7 repelling beads joined by 11 springs

Classical beads a to g move in three dimensions. Each of the springs ab, ae, af, bc, bd, be, bf, cd, de, dg, ef has the energy r²/2, and each of the 21 pairs of beads adds 1/r², r being their distance. Springs can cross. Enclose the lowest energy E₀.

Bounds are rounded outwards (lower ones down, upper ones up), the best c down, and energies in other dimensions up. Gaps come from the printed bounds.

For any w > 0, 1/r² ≥ m(w) − wr²/2 with m = √(2w), and equality at w = 2/r⁴. Giving each pair a weight w leaves Σ m(w) plus a quadratic form in the positions, with the matrix Ω = L − L(w), where L is the springs' graph Laplacian and L(w) that of the weights. So Ω ⪰ 0 proves E₀ ≥ Σ m(w).

Equal weights. The degrees are 3, 5, 2, 4, 4, 3, 1, and det(λ − L) = λ(λ − 4)(λ⁵ − 18λ⁴ + 119λ³ − 350λ² + 438λ − 182). Its lowest nonzero root, 0.8251, must cover the eigenvalue 7w of L(w), so w = 0.1178 (rounded down) and E₀ ≥ 10.19.

Paths. There are 11, 8, 2 pairs at graph distances D = 1, 2, 3. Try w = c/D⁴. By Cauchy–Schwarz a pair's r² is at most D times the sum of r² along a shortest path, so it loads each spring there by c/D³, shared equally among such paths. The eight heaviest loads, divided by c, are
dg: 1 + 3/8 + 2/27 = 1.4491
de: 1 + (5/2)/8 + 1/27 = 1.3495
bc: 1 + (5/2)/8 = 1.3125
bd: 1 + 2/8 + 1/27 = 1.287
ab bf: 1 + (3/2)/8 + (1/2)/27 = 1.206
cd: 1 + (3/2)/8 = 1.1875
ae ef: 1 + (1/2)/8 + (1/2)/27 = 1.081
be: 1 + (1/2)/8 = 1.0625
Loads up to 1 keep Ω ⪰ 0, so c ≈ 0.6901. The unrounded c gives m ≈ 1.1748, 0.2937, 0.1305 and E₀ ≥ 15.53. Testing Ω directly allows c = 0.7653, for 16.35.

Free weights. E is convex in the Gram matrix of the beads, so its minimum in 6 dimensions is easy to find, and its unrounded distances give the best w, here rounded down.
pairs | D | r | w | m
ab bf | 1 | 1.270 | 0.768 | 1.23935
ae ef | 1 | 1.228 | 0.878 | 1.32514
af | 1 | 1.161 | 1.09 | 1.47648
bc | 1 | 1.270 | 0.769 | 1.24016
bd | 1 | 1.282 | 0.74 | 1.21655
be | 1 | 1.143 | 1.17 | 1.52971
cd | 1 | 1.269 | 0.771 | 1.24177
de | 1 | 1.347 | 0.607 | 1.10182
dg | 1 | 1.332 | 0.634 | 1.12606
ac cf | 2 | 2.467 | 0.0539 | 0.32833
ad df | 2 | 2.209 | 0.084 | 0.40988
bg | 2 | 2.614 | 0.0428 | 0.29257
ce | 2 | 2.158 | 0.0922 | 0.42942
cg | 2 | 2.248 | 0.0782 | 0.39547
eg | 2 | 2.420 | 0.0582 | 0.34117
ag fg | 3 | 3.433 | 0.0143 | 0.16912
Ω has the diagonal 0.112, 0.742, 0.182, 1.08, 0.317, 0.112, 0.158, and exact elimination finds only the positive pivots 0.112, 0.261, 0.101, 0.05, 0.03, 0.0009. So E₀ ≥ 17.334. Weights of 14 digits (<0.01 s) give 17.351206, and with the best of 150 descents in 3D,
17.351206 ≤ E₀ ≤ 17.351207.

Relative to the upper bound, the gap is 41% with equal weights, 10% with paths, 5.8% with the best c and under 0.0001% with free weights. The relaxed optimum spans 3 dimensions (numerically), with Σx² = 9.00, 2.50, 0.674 along its principal axes. The best energies found in 1D (22.8560) and in 2D (17.7164) obey the same bound.